Choosing operators to bound an observable: one Si–C σ bond and one Si–H σ bond of silirane with its Si–H9 bond stretched to 2.45 Å

Silirane (C₂H₆Si, SMILES C1C[SiH2]1, with its heavy atoms numbered from the left), with its Si–H9 bond stretched from 1.45 to 2.45 Å. Bond lengths in Å: C2–Si 1.88. We keep 4 electrons in 4 localized RHF/cc-pVDZ orbitals, and freeze the other 28. Filled in the mean field: 1 = σ(C2–Si), 2 = σ(Si–H9). Empty: 3 = σ*(Si–H9), 4 = σ*(C2–Si).

Let a_p and b_p remove an up and a down electron from orbital p, and E_pq = a_p†a_q + b_p†b_q. Then H = Σ h_pq E_pq + ½ Σ (pq|rs) (E_pq E_rs − δ_qr E_ps) is defined by these rounded integrals, with h_pq = h_qp and (pq|rs) = (qp|rs) = (rs|pq). Any others are set to zero. That can drop small repulsion integrals, apart from their mean field, which we add to h. With that and the rounding, this H is only a model of the active space. Energies are in millihartree.
h11 = −1511, h22 = −1233, h33 = −1056, h44 = −918, h12 = −42, h13 = −17, h14 = 2, h23 = −54, h24 = 45, h34 = 65
(11|11) = 551, (11|22) = 216, (11|33) = 256, (11|44) = 455, (22|22) = 425, (22|33) = 396, (22|44) = 234, (33|33) = 402, (33|44) = 269, (44|44) = 423
(12|12) = 5, (13|13) = 12, (14|14) = 107, (23|23) = 126, (24|24) = 13, (34|34) = 18
(11|12) = 4, (11|13) = −19, (11|14) = 62, (11|23) = 58, (11|24) = −31, (11|34) = −26, (22|12) = 4, (22|13) = 24, (22|14) = −34, (22|23) = −57, (22|24) = 5, (22|34) = −4, (33|12) = 5, (33|13) = 19, (33|14) = −37, (33|23) = −35, (33|34) = −3, (44|12) = 4, (44|13) = −12, (44|14) = 45, (44|23) = 62, (44|24) = −19, (44|34) = −14
(12|13) = 6, (12|14) = −13, (12|23) = 12, (12|24) = −5, (12|34) = −6, (13|14) = −17, (13|23) = −2, (13|24) = −4, (13|34) = −8, (14|23) = −14, (14|24) = −4, (14|34) = −8, (23|24) = −5, (24|34) = 13

E₀ is the lowest energy of this finite-basis H for 4 electrons with total spin 0. ⟨H⟩ is linear in the moments γ_pq = ⟨E_pq⟩ and Γ(pq|rs) = ⟨E_pq E_rs⟩ − δ_qr γ_ps, the spin-free one- and two-electron reduced density matrices (RDMs). As H is real, we can take the state to be real, with γ_pq = γ_qp and Γ(pq|rs) = Γ(rs|pq) = Γ(qp|sr). Minimizing ⟨H⟩ over all values of the moments that meet a chosen set of necessary conditions is a semidefinite program, and gives a lower bound (the variational 2-RDM method, or bootstrap).

Our operators are the excitations E_pq, the triplet excitations M_pq = √6 b_p†a_q, the singlet pairs S_pq = b_q a_p + b_p a_q, the triplet pairs T_pq = √6 a_q a_p, the hole pairs S† and T†, and c_p = √2 a_p and c†. The square roots only clear fractions. Averaging a state over all directions of its spin leaves γ and Γ unchanged, so we always do so, for trial states too. Then γ and Γ determine the averages of our operators' products. Normal ordering gives
⟨E_pq†E_rs⟩ = δ_pr γ_qs + Γ(qp|rs)
⟨M_pq†M_rs⟩ = 3δ_pr γ_qs − Γ(qp|rs) − 2Γ(qs|rp)
⟨S_pq†S_rs⟩ = Γ(pr|qs) + Γ(ps|qr)
⟨T_pq†T_rs⟩ = Γ(pr|qs) − Γ(ps|qr)
For holes, add 2δ_pq w_rs + 2δ_rs w_pq − δ_ps w_rq − δ_rq w_ps to each Γ(pq|rs), where w = δ − γ.

The N-representability conditions that we impose are:
- Sum rules, two for the number of electrons and one for the total spin: Σ γ_pp = 4, Σ_r Γ(pq|rr) = 3γ_pq and Σ_r Γ(pr|rq) = 0.
- Box bounds: 0 ≤ γ_pp ≤ 2, 0 ≤ Γ(pp|qq) ≤ 4, and any other γ is within ±1 and Γ within ±2.
- ⟨A†A⟩ ≥ 0 for each single operator A above.
- The square O†O has ⟨O†O⟩ ≥ 0 for every real combination O of the operators in a chosen basis, so that their moment matrix ⟨A†B⟩ is positive semidefinite. It has a block for each type of operator, and the constant 1 counts as type E. Complete blocks give the P (S, T), Q (S†, T†) and G (E, M) conditions.

This H is small enough to diagonalize, so we do that first. To make a trial state, we take the main kets of the exact lowest state, and optimize and round their amplitudes. This trial state, which we don't normalize, gives an upper bound. In its kets, pq creates the singlet pair a_p†b_q† + a_q†b_p†, and pp creates a_p†b_p†.
ψ = 500|11 22⟩ − 125|11 33⟩ − 48|22 44⟩ + 12|33 44⟩ + 10|22 34⟩ + 8|11 23⟩ − 7|12 33⟩ + 6|11 34⟩ − 5|22 33⟩ − 4|12 34⟩ − 3|11 44⟩ − 3|12 44⟩ − 3|24 33⟩ + 2|14 23⟩
Its energy is U ≈ −3701.524, and its correlation energy, counted from its first ket, is 44. The orbitals hold 1.98, 1.88, 0.12 and 0.02 electrons. By the gap we mean U minus the lower bound, and by a gain or loss a rise or fall of the lower bound. We also solve with complete blocks beforehand, and use that bound and E₀ to judge our progress and decide when to stop.

We want to bound X = γ33 in the lowest state with this number and spin. It is the number of electrons in orbital 3, and is 0.120 in ψ. That lowest state has ⟨H⟩ ≤ U, so we add that to the conditions, and find the least and the greatest X that they allow. We start from the 50 operators that come nearest to annihilating ψ, add 3 by a greedy search for the energy's bound, and drop 14 that add little to it. That gives this basis:
Block E: E13, E14, E23, E24, E33, E41, E43, E44
Block M: all but M11, M32, M41 and M42
Block S: all but S11 and S12
Block S†: all but S33†, S34† and S44†
Block T†: all but T24† and T34†

We first find the interval that complete blocks allow, so that we can stop if ours gets nearly as narrow. At each step we look for single operators or groups of up to three that would rule out the solution at either end, and shortlist them by cheap estimates that use ψ. We try each candidate by solving for both ends again, and keep the one that narrows the interval most per operator. Those that we show or work through are picked afterwards: the winner, the best for each end and for the energy, and a sample that favours the better ones. We give each with the lowest eigenvalue that its block would have at each end's solution, and with what it would gain for the energy's own lower bound. The ends are rounded outwards, and their rises and falls follow from the rounded ends. Choices are made before rounding, and ties or very near ties are broken arbitrarily. Gains, losses and computed bounds follow from the rounded gaps, so a very small gain or loss shows as zero. Moments, matrix entries, weights and other diagnostics are each rounded from unrounded values, so they can disagree in the last digits, or show as zero when small. Numbers are computed in floating point unless they are called proved. Proved bounds are also rounded outwards, and the proof rounds U up. By the minimizer we mean the optimal moments, taken near their analytic centre if they aren't unique.

Step 1. Now 0.012 ≤ X ≤ 0.508, and the gap is 29.53. We try 24 candidates, and show 8.
The solution with the greatest X has Γ(11|11) = 1.61 (1.98 in ψ), Γ(14|14) = −0.56 (−0.19 in ψ; coefficient 107 in ⟨H⟩, counting every term with this moment), γ11 = 1.789, γ44 = 0.14 and Γ(44|44) = 0.04. For O = S11† + 0.3 S44†,
⟨O†O⟩ = [4 − 4γ11 + 2Γ(11|11)] + 0.09[4 − 4γ44 + 2Γ(44|44)] + 1.2Γ(14|14) = 0.06 + 0.32 − 0.67 = −0.29, against 0.17 in ψ.
add | eigenvalue at the least X | at the greatest | rise of the least X | fall of the greatest | gain for the energy
E12 | −0.0011 | −0.010 | 0.000 | 0.001 | 0.00
E32 | −0.011 | −0.085 | 0.001 | 0.005 | 0.93
S44† | −0.14 | −0.33 | 0.012 | 0.099 | 9.79
S11 | −0.13 | −0.45 | 0.010 | 0.101 | 10.27
S33†, S34†, S44† | −0.16 | −0.68 | 0.024 | 0.194 | 19.10
S34†, S44† | −0.14 | −0.54 | 0.014 | 0.118 | 12.61
T13, T23, T24 | −0.0028 | −0.023 | 0.000 | 0.001 | 0.11
T24† | −0.0050 | −0.035 | 0.000 | 0.003 | 0.20
We keep S44†, which puts a singlet pair into σ*(C2–Si).

Step 2. Now 0.024 ≤ X ≤ 0.409, and the gap is 19.74. We try 23 candidates, and show 6.
The solution with the greatest X has γ22 = 1.65 (1.88 in ψ) and Γ(11|23) = −0.20 (0.04 in ψ; coefficient 116 in ⟨H⟩). For A = M12, B = M13, C = M14 and D = M42,
⟨A†A⟩ = 3γ22 − 2Γ(11|22) − Γ(12|21) = 0.110
⟨A†B⟩ = 3γ23 − 2Γ(11|23) − Γ(12|31) = 0.1256, ⟨B†B⟩ = 3γ33 − 2Γ(11|33) − Γ(13|31) = 0.274
⟨A†C⟩ = 3γ24 − 2Γ(11|24) − Γ(12|41) = 0.005, ⟨B†C⟩ = 3γ34 − 2Γ(11|34) − Γ(13|41) = −0.090, ⟨C†C⟩ = 3γ44 − 2Γ(11|44) − Γ(14|41) = 0.224
⟨A†D⟩ = −Γ(12|24) − 2Γ(14|22) = 0.264, ⟨B†D⟩ = −Γ(13|24) − 2Γ(14|23) = −0.360, ⟨C†D⟩ = −3Γ(14|24) = −0.14, ⟨D†D⟩ = 3γ22 − 2Γ(22|44) − Γ(24|42) = 4.76
So O = A − 0.7B − 0.4C − 0.1D has ⟨O†O⟩ = −0.017, against 0.11 in ψ.
add | at the least | at the greatest | rise | fall | energy
E22 | −0.0018 | −0.020 | 0.000 | 0.005 | 0.56
M41 | −0.063 | −0.21 | 0.003 | 0.033 | 3.68
M42 | −0.010 | −0.050 | 0.000 | 0.006 | 0.87
S33† | −0.063 | −0.36 | 0.007 | 0.083 | 8.36
S34† | −0.023 | −0.13 | 0.002 | 0.019 | 2.82
T24† | −0.032 | −0.054 | 0.002 | 0.006 | 0.51
We keep S33†, which puts a singlet pair into σ*(Si–H9).

Step 3. Now 0.031 ≤ X ≤ 0.326, and the gap is 11.38. We try 21 candidates, and show 6.
The solution with the greatest X has Γ(14|23) = 0.72 (0.03 in ψ; coefficient −28 in ⟨H⟩), γ22 = 1.68, γ44 = 0.04, Γ(14|41) = 0.00 and Γ(23|32) = 0.00. For O = E14 − 0.4 E32,
⟨O†O⟩ = [γ44 + Γ(14|41)] + 0.16[γ22 + Γ(23|32)] − 0.8Γ(14|23) = 0.04 + 0.27 − 0.58 = −0.27, against 0.30 in ψ.
add | at the least | at the greatest | rise | fall | energy
E31 | −0.0029 | −0.43 | 0.001 | 0.030 | 1.36
E32 | −0.050 | −0.40 | 0.006 | 0.044 | 3.12
E34 | −0.000038 | −0.011 | 0.000 | 0.002 | 0.08
M32 | −0.020 | −0.70 | 0.001 | 0.023 | 1.02
M41 | −0.029 | −0.17 | 0.004 | 0.031 | 2.34
M42 | −0.0055 | −0.0014 | 0.000 | 0.001 | 0.08
We keep E32, which moves an electron from σ(Si–H9) to σ*(Si–H9).

Step 4. Now 0.037 ≤ X ≤ 0.282, and the gap is 8.26. We try 22 candidates, and show 7.
The solution with the greatest X has Γ(11|22) = 3.41 (3.72 in ψ) and Γ(13|24) = 0.35 (0.01 in ψ; coefficient −8 in ⟨H⟩). For A = S12†, B = S11† and C = S34†,
⟨A†A⟩ = 2 − γ11 − γ22 + Γ(11|22) + Γ(12|21) = 0.03
⟨A†B⟩ = −2γ12 + 2Γ(11|12) = −0.01, ⟨B†B⟩ = 4 − 4γ11 + 2Γ(11|11) = 0.08
⟨A†C⟩ = Γ(13|24) + Γ(14|23) = 0.37, ⟨B†C⟩ = 2Γ(13|14) = 0.30, ⟨C†C⟩ = 2 − γ33 − γ44 + Γ(33|44) + Γ(34|43) = 1.72
So O = A + 0.6B − 0.3C has ⟨O†O⟩ = −0.13, against 0.13 in ψ.
add | at the least | at the greatest | rise | fall | energy
1 | −0.0012 | −0.0069 | 0.000 | 0.002 | 0.21
E12 | −0.0014 | −0.0043 | 0.000 | 0.001 | 0.08
M41 | −0.18 | −0.093 | 0.012 | 0.028 | 2.42
S11 | −0.027 | −0.081 | 0.006 | 0.040 | 2.52
S34† | −0.14 | −0.14 | 0.019 | 0.046 | 3.95
T13, T14 | −0.00012 | −0.011 | 0.000 | 0.004 | 0.17
T24† | −0.0023 | −0.024 | 0.000 | 0.010 | 0.53
We keep S34†, which puts a singlet pair into σ*(Si–H9) and σ*(C2–Si).

Step 5. Now 0.056 ≤ X ≤ 0.236, and the gap is 4.31. We try 21 candidates, and show 8.
The solution with the greatest X has γ22 = 1.77 (1.88 in ψ). For A = E12, B = E13 and C = E43,
⟨A†A⟩ = γ22 + Γ(12|21) = 0.0137
⟨A†B⟩ = γ23 + Γ(12|31) = 0.017, ⟨B†B⟩ = γ33 + Γ(13|31) = 0.026
⟨A†C⟩ = Γ(12|34) = 0.059, ⟨B†C⟩ = Γ(13|34) = 0.021, ⟨C†C⟩ = γ33 + Γ(34|43) = 0.22
So O = A − 0.4B − 0.2C has ⟨O†O⟩ = −0.0072, against 0.021 in ψ.
add | at the least | at the greatest | rise | fall | energy
E11, E22 | −0.011 | −0.027 | 0.007 | 0.026 | 1.36
E12 | −0.0080 | −0.014 | 0.001 | 0.004 | 0.16
M32 | −0.0037 | −0.0075 | 0.001 | 0.002 | 0.06
M41 | −0.022 | −0.026 | 0.005 | 0.007 | 0.47
M42 | −0.00043 | −0.0019 | 0.000 | 0.001 | 0.02
S11 | −0.024 | −0.049 | 0.008 | 0.030 | 1.44
T13, T14, T24 | −0.0031 | −0.016 | 0.001 | 0.009 | 0.30
T34† | −0.00042 | −0.0049 | 0.001 | 0.002 | 0.08
We keep S11, which takes a singlet pair from σ(C2–Si).

Step 6. Now 0.0640 ≤ X ≤ 0.2055, and the gap is 2.870. We try 20 candidates, and show 6.
The solution with the greatest X has Γ(11|34) = −0.039 (−0.011 in ψ; coefficient −52 in ⟨H⟩) and Γ(13|41) = 0.020 (0.005 in ψ; coefficient −34 in ⟨H⟩). For A = T14 and B = T13,
⟨A†A⟩ = Γ(11|44) − Γ(14|41) = 0.0004
⟨A†B⟩ = Γ(11|34) − Γ(13|41) = −0.058, ⟨B†B⟩ = Γ(11|33) − Γ(13|31) = 0.55
So O = A + 0.1B has ⟨O†O⟩ = −0.0057, against 0.0019 in ψ.
add | at the least | at the greatest | rise | fall | energy
1 | −0.0011 | −0.0010 | 0.0007 | 0.0004 | 0.043
E21 | −0.00012 | −0.00028 | 0.0001 | 0.0004 | 0.018
E22 | −0.0011 | −0.00092 | 0.0007 | 0.0003 | 0.041
M32, M41 | −0.055 | −0.032 | 0.0047 | 0.0050 | 0.397
T13, T14 | −0.0016 | −0.0057 | 0.0004 | 0.0039 | 0.132
T24† | −0.011 | −0.022 | 0.0050 | 0.0149 | 0.747
We keep T24†, which puts a triplet pair into σ(Si–H9) and σ*(C2–Si).

Step 7. Now 0.0690 ≤ X ≤ 0.1906, and the gap is 2.123. We try 17 candidates, and show 6.
The solution with the greatest X has Γ(13|24) = 0.13 (0.01 in ψ; coefficient −8 in ⟨H⟩) and Γ(23|23) = −0.58 (−0.47 in ψ; coefficient 126 in ⟨H⟩). For A = M14, B = M23, C = M32 and D = M41,
⟨A†A⟩ = 3γ44 − 2Γ(11|44) − Γ(14|41) = 0.070
⟨A†B⟩ = −2Γ(12|34) − Γ(14|32) = −0.064, ⟨B†B⟩ = 3γ33 − 2Γ(22|33) − Γ(23|32) = 0.56
⟨A†C⟩ = −2Γ(13|24) − Γ(14|23) = −0.31, ⟨B†C⟩ = −3Γ(23|23) = 1.74, ⟨C†C⟩ = 3γ22 − 2Γ(22|33) − Γ(23|32) = 5.42
⟨A†D⟩ = −3Γ(14|14) = 0.62, ⟨B†D⟩ = −2Γ(13|24) − Γ(14|23) = −0.31, ⟨C†D⟩ = −2Γ(12|34) − Γ(14|32) = −0.06, ⟨D†D⟩ = 3γ11 − 2Γ(11|44) − Γ(14|41) = 5.92
So O = A − 0.9B + 0.4C − 0.15D has ⟨O†O⟩ = −0.12, against 0.17 in ψ.
add | at the least | at the greatest | rise | fall | energy
1 | −0.0012 | −0.0020 | 0.0009 | 0.0008 | 0.062
E12, E21, E34 | −0.012 | −0.015 | 0.0014 | 0.0040 | 0.178
E22 | −0.0012 | −0.0020 | 0.0009 | 0.0008 | 0.060
E42 | −0.00042 | −0.00066 | 0.0002 | 0.0002 | 0.008
M32, M41 | −0.082 | −0.075 | 0.0069 | 0.0106 | 0.546
S12 | −0.0010 | −0.010 | 0.0001 | 0.0034 | 0.070
We keep M32 and M41.

Step 8. Now 0.0759 ≤ X ≤ 0.1800, and the gap is 1.577. We try 13 candidates, and show 8.
The solution with the greatest X has Γ(12|34) = 0.06 (0.01 in ψ; coefficient −12 in ⟨H⟩). For A = E34, B = E12 and C = E21,
⟨A†A⟩ = γ44 + Γ(34|43) = 0.0164
⟨A†B⟩ = Γ(12|43) = −0.0013, ⟨B†B⟩ = γ22 + Γ(12|21) = 0.017
⟨A†C⟩ = Γ(12|34) = 0.0564, ⟨B†C⟩ = Γ(12|12) = 0.012, ⟨C†C⟩ = γ11 + Γ(12|21) = 0.171
So O = A + 0.3B − 0.3C has ⟨O†O⟩ = −0.0035, against 0.024 in ψ.
add | at the least | at the greatest | rise | fall | energy
E22 | −0.0016 | −0.0016 | 0.0014 | 0.0010 | 0.066
1 | −0.0016 | −0.0016 | 0.0014 | 0.0010 | 0.065
E12, E21, E34 | −0.012 | −0.013 | 0.0017 | 0.0028 | 0.136
E21 | −0.000079 | −0.00025 | 0.0001 | 0.0005 | 0.019
E21, E34 | −0.0045 | −0.0056 | 0.0006 | 0.0011 | 0.051
E42 | −0.00080 | −0.00080 | 0.0006 | 0.0008 | 0.036
S12 | −0.0011 | −0.0043 | 0.0002 | 0.0018 | 0.042
T34† | −0.00095 | −0.0022 | 0.0005 | 0.0014 | 0.054
We keep E22, which counts the electrons in σ(Si–H9).

Step 9. Now 0.0773 ≤ X ≤ 0.1790, and the gap is 1.511. We try 13 candidates, and show 9.
The solution with the greatest X has Γ(12|34) = 0.06 (0.01 in ψ; coefficient −12 in ⟨H⟩). For A = E34, B = E21 and C = E33,
⟨A†A⟩ = γ44 + Γ(34|43) = 0.0162
⟨A†B⟩ = Γ(12|34) = 0.0566, ⟨B†B⟩ = γ11 + Γ(12|21) = 0.170
⟨A†C⟩ = γ34 + Γ(33|34) = −0.018, ⟨B†C⟩ = Γ(12|33) = 0.015, ⟨C†C⟩ = γ33 + Γ(33|33) = 0.35
So O = A − 0.3B + 0.1C has ⟨O†O⟩ = −0.0035, against 0.023 in ψ.
add | at the least | at the greatest | rise | fall | energy
1 | −0.00040 | −0.00069 | 0.0009 | 0.0015 | 0.071
E11 | −0.0016 | −0.0030 | 0.0009 | 0.0015 | 0.071
E11, E21, E34 | −0.0063 | −0.0088 | 0.0041 | 0.0084 | 0.353
E12, E21, E34 | −0.012 | −0.013 | 0.0019 | 0.0030 | 0.149
E21, E34 | −0.0045 | −0.0057 | 0.0006 | 0.0012 | 0.052
E31 | −0.00058 | −0.00068 | 0.0007 | 0.0007 | 0.047
E34 | −0.00012 | −0.000003 | 0.0001 | 0.0000 | 0.003
E42 | −0.00093 | −0.0012 | 0.0008 | 0.0009 | 0.055
M42 | −0.0017 | −0.0024 | 0.0003 | 0.0008 | 0.030
We keep E11, E21 and E34.

Step 10. Now 0.0814 ≤ X ≤ 0.1706, and the gap is 1.158. We try 8 candidates, and show 6.
The solution with the greatest X has Γ(14|32) = −0.022 (−0.010 in ψ; coefficient −28 in ⟨H⟩) and Γ(14|14) = −0.195 (−0.190 in ψ; coefficient 107 in ⟨H⟩). For A = E14, B = E23, C = E41 and D = E31,
⟨A†A⟩ = γ44 + Γ(14|41) = 0.02136
⟨A†B⟩ = Γ(14|32) = −0.0224, ⟨B†B⟩ = γ33 + Γ(23|32) = 0.170
⟨A†C⟩ = Γ(14|14) = −0.1952, ⟨B†C⟩ = Γ(14|23) = 0.057, ⟨C†C⟩ = γ11 + Γ(14|41) = 1.976
⟨A†D⟩ = Γ(13|14) = 0.0412, ⟨B†D⟩ = Γ(13|23) = 0.036, ⟨C†D⟩ = Γ(13|41) = 0.010, ⟨D†D⟩ = γ11 + Γ(13|31) = 1.81
So O = A + 0.1B + 0.1C − 0.03D has ⟨O†O⟩ = −0.00068, against 0.00056 in ψ.
add | at the least | at the greatest | rise | fall | energy
E12 | −0.0036 | −0.0030 | 0.0053 | 0.0062 | 0.281
E31 | −0.0011 | −0.0020 | 0.0024 | 0.0048 | 0.177
E31, E42 | −0.0019 | −0.0031 | 0.0042 | 0.0079 | 0.289
E42 | −0.0013 | −0.0017 | 0.0017 | 0.0031 | 0.120
S12 | −0.0037 | −0.0059 | 0.0012 | 0.0025 | 0.090
T34† | −0.000066 | −0.00024 | 0.0001 | 0.0002 | 0.003
We keep E12, which moves an electron from σ(Si–H9) to σ(C2–Si).

Step 11. Now 0.0867 ≤ X ≤ 0.1644, and the gap is 0.877. We try 5 candidates.
The solution with the greatest X has Γ(14|32) = −0.020 (−0.010 in ψ; coefficient −28 in ⟨H⟩) and Γ(14|14) = −0.194 (−0.190 in ψ; coefficient 107 in ⟨H⟩). For A = E14, B = E23, C = E41 and D = E31,
⟨A†A⟩ = γ44 + Γ(14|41) = 0.02091
⟨A†B⟩ = Γ(14|32) = −0.0204, ⟨B†B⟩ = γ33 + Γ(23|32) = 0.163
⟨A†C⟩ = Γ(14|14) = −0.1943, ⟨B†C⟩ = Γ(14|23) = 0.053, ⟨C†C⟩ = γ11 + Γ(14|41) = 1.976
⟨A†D⟩ = Γ(13|14) = 0.044, ⟨B†D⟩ = Γ(13|23) = 0.04, ⟨C†D⟩ = Γ(13|41) = 0.01, ⟨D†D⟩ = γ11 + Γ(13|31) = 1.82
So O = A + 0.1B + 0.1C − 0.03D has ⟨O†O⟩ = −0.00088, against 0.00056 in ψ.
add | at the least | at the greatest | rise | fall | energy
E31 | −0.0014 | −0.0021 | 0.0042 | 0.0071 | 0.242
E42 | −0.00081 | −0.0011 | 0.0015 | 0.0021 | 0.082
M42 | −0.0019 | −0.0034 | 0.0004 | 0.0014 | 0.033
S12 | −0.0019 | −0.0037 | 0.0006 | 0.0015 | 0.043
T34† | −0.000001 | −0.00019 | 0.0000 | 0.0001 | 0.001
We keep E31, which moves an electron from σ(C2–Si) to σ*(Si–H9).

Step 12. Now 0.0909 ≤ X ≤ 0.1573, and the gap is 0.635. We try 4 candidates.
The solution with the greatest X has Γ(14|24) = 0.025 (0.011 in ψ; coefficient −8 in ⟨H⟩) and Γ(34|44) = −0.0041 (−0.0035 in ψ; coefficient −28 in ⟨H⟩). For A = S44, B = S34, C = S11 and D = S12,
⟨A†A⟩ = 2Γ(44|44) = 0.0404
⟨A†B⟩ = 2Γ(34|44) = −0.0081, ⟨B†B⟩ = Γ(33|44) + Γ(34|43) = 0.0043
⟨A†C⟩ = 2Γ(14|14) = −0.390, ⟨B†C⟩ = 2Γ(13|14) = 0.067, ⟨C†C⟩ = 2Γ(11|11) = 3.95
⟨A†D⟩ = 2Γ(14|24) = 0.049, ⟨B†D⟩ = Γ(13|24) + Γ(14|23) = 0.056, ⟨C†D⟩ = 2Γ(11|12) = 0.02, ⟨D†D⟩ = Γ(11|22) + Γ(12|21) = 1.82
So O = A + 0.9B + 0.08C − 0.05D has ⟨O†O⟩ = −0.0037, against 0.0017 in ψ.
add | at the least | at the greatest | rise | fall | energy
E42 | −0.00087 | −0.0010 | 0.0016 | 0.0022 | 0.071
M42 | −0.0030 | −0.0033 | 0.0007 | 0.0013 | 0.033
S12 | −0.0021 | −0.0032 | 0.0008 | 0.0016 | 0.041
T34† | −0.000004 | −0.000035 | 0.0000 | 0.0001 | 0.000
We keep E42, which moves an electron from σ(Si–H9) to σ*(C2–Si).

We have added 15 operators. We stop here, because little is left to gain in this way. A greedy search for the energy's bound, in which we allow larger groups, would have added the constant, E12, E21, E22, E31, E32, E34, E42, M32, M41, S11, S33†, S34†, S44† and T24† instead.
basis | least X | greatest X | energy's gap
chosen for X | 0.092 | 0.156 | 0.564
chosen for the energy | 0.092 | 0.156 | 0.564
complete | 0.093 | 0.155 | 0.541

For a proof, we bound H + fX from below with our basis, where 1/|f| is about the multiplier of the energy condition at each end. The certificates, rounded to rational numbers and verified in exact arithmetic, prove that in every state with this number and spin:
⟨H⟩ + 41X ≥ −3697.73, so ⟨H⟩ ≤ −3701.52 gives X ≥ 0.092.
⟨H⟩ − 32X ≥ −3706.49, so ⟨H⟩ ≤ −3701.52 gives X ≤ 0.156.
So we have proved 0.092 ≤ X ≤ 0.156 in the lowest state of this H with this number and spin. The exact state from our earlier diagonalization has X ≈ 0.121.